Deep tunnelling of CD₃ in 1-fluoropropane

The CD₃ group of 1-fluoropropane (SMILES CCCF), with the dihedral F–C–C–C near 60°, turns about its C–C bond. In cm⁻¹, on 2π-periodic functions,

H = −2.92 d²/dφ² + V, V = 1025(1 − cos 3φ)/2 + 5(1 − cos 6φ)/2.

V was fitted to MP2/def2-TZVP energies along a relaxed scan, and F = 2.92 comes from the reduced moment of inertia; the rounded numbers define H.

The ground state, of energy E₀, has period 2π/3. The lowest level whose state gains a phase exp(2πi/3) over that angle lies higher by δ. Bound δ without subtracting two energies. All claims are about this model, not about experiment.

Bounds on E₀, δ and the integrals M and R are rounded outwards (lower ones down, upper ones up), but the tabulated q± and ψ± to the nearest. Ratios, percentages and bounds on δ come from the printed numbers.

Put θ = 3φ, let ψ be the ground state, and write M = ∫ψ² dθ and R = ∫ψ⁻² dθ over one period. Write the other state as fψ, with f(θ + 2π) = exp(2πi/3)f(θ). Then δ = min 26.28∫ψ²|f′|²/∫ψ²|f|². Over any period f changes by √3|f|, so by Cauchy–Schwarz 3|f|² ≤ R∫ψ²|f′|², and δ ≥ 78.84/(MR). Since 4·5 < 1025, V rises all the way from θ = 0 to π, and ψ falls. Now try f = 1 + (exp(2πi/3) − 1)t, with t(θ) = R⁻¹∫₀^θ ψ⁻². It has |f|² = 1 − 3t(1 − t), and ψ²t ≤ θ/R up to π, so ∫ψ²|f|² ≥ M − 3π²/R and δ ≤ 78.84/(MR − 3π²).

A rough E₀ is enough. With c = cos θ, exp(3.02c) has local energy 277.8159 − 433.1344c + 234.6841c² ≥ 77.9, which is Barta's lower bound. The state cos^12(θ/2) has ⟨c⟩ = 12/13 and energy 26.28·12²/92 + 1025/26 + 5·25/(13·14) ≈ 41.13 + 39.42 + 0.69. So 77.9 ≤ E₀ ≤ 81.3.

Start at the barrier top with ψ = 1, ψ′ = 0, and follow ψ″ = qψ, q = (V − E₀)/26.28, into the well. By Sturm's comparison a larger q makes ψ larger. On 8 steps of 22.5°, use q₊ = (max V − 77.9)/26.28 or q₋ = (min V − 81.3)/26.28, with values of ψ± at each step's end:

θ | V | q₋ | q₊ | ψ₋ | ψ₊
180° to 157.5° | 1025.0 to 986.7 | 34.45 | 36.04 | 5.06 | 5.33
157.5° to 135° | 986.7 to 877.4 | 30.29 | 34.58 | 44.9 | 53.7
135° to 112.5° | 877.4 to 712.9 | 24.03 | 30.42 | 327 | 484
112.5° to 90° | 712.9 to 517.5 | 16.60 | 24.16 | 1780 | 3540
90° to 67.5° | 517.5 to 320.6 | 9.107 | 16.73 | 6770 | 19400
67.5° to 45° | 320.6 to 152.6 | 2.713 | 9.237 | 17100 | 74200
45° to 22.5° | 152.6 to 39.7 | −1.581 | 2.843 | 27600 | 189000
22.5° to 0° | 39.7 to 0.0 | −3.094 | −1.452 | held | 309000

The first entries are cosh(5.870π/8) and cosh(6.003π/8). ψ₋ is held constant from the step on which it would turn down, since the true ψ keeps rising. Integrating exactly, M ≤ 2∫ψ₊² ≤ 6.68×10¹⁰ and R ≤ 2∫ψ₋⁻² ≤ 0.3410, which already proves δ ≥ 3.46×10⁻⁹ cm⁻¹. The table refines the steps, and its starred rows use 81.091 ≤ E₀ ≤ 81.092, from 13 plane waves and a Schur complement.

steps | M | R | δ | upper/lower | time
8 | [1.13×10⁹, 6.68×10¹⁰] | [0.3332, 0.3410] | [3.46×10⁻⁹, 2.10×10⁻⁷] | 61 | 2 ms
20 | [4.15×10⁹, 2.22×10¹⁰] | [0.3334, 0.3356] | [1.05×10⁻⁸, 5.70×10⁻⁸] | 5.4 | 3 ms
100 | [7.92×10⁹, 1.20×10¹⁰] | [0.33367, 0.33452] | [1.96×10⁻⁸, 2.99×10⁻⁸] | 1.53 | 9 ms
500 | [8.99×10⁹, 1.06×10¹⁰] | [0.33375, 0.33441] | [2.22×10⁻⁸, 2.63×10⁻⁸] | 1.18 | 30 ms
2500 | [9.22×10⁹, 1.03×10¹⁰] | [0.33377, 0.33439] | [2.28×10⁻⁸, 2.57×10⁻⁸] | 1.13 | 200 ms
2500* | [9.27×10⁹, 9.40×10⁹] | [0.3343383, 0.3343480] | [2.508×10⁻⁸, 2.544×10⁻⁸] | 1.014 | 200 ms
20000* | [9.328×10⁹, 9.344×10⁹] | [0.3343424, 0.3343439] | [2.5235×10⁻⁸, 2.5280×10⁻⁸] | 1.0018 | 1.4 s

At 2500 steps the rough E₀ accounts for 89% of ln(upper/lower). In the end E₀ is known to 0.001 cm⁻¹ and δ to 4.5×10⁻¹¹, or 0.18% of itself; subtraction would need both levels to 13 digits (uncertified, it gives 2.5257×10⁻⁸). Half a tunnelling period of the CD₃ group in 1-fluoropropane is about 0.00066 s. Mathieu's deep-well formula 157.68·√(2/π)·s^(3/4)·exp(−4√s), with s = 1025/26.28 ≈ 39.0030 and the term 5(1 − cos 6φ)/2 ignored, gives 2.78×10⁻⁸, or 1.10 times the lower bound.

Gaps and ratios use the printed bounds unless stated. Intermediate decimals and uncertified values are each rounded from full precision. The final bounds are the row with 20000 steps, and the worked staircase is the first row.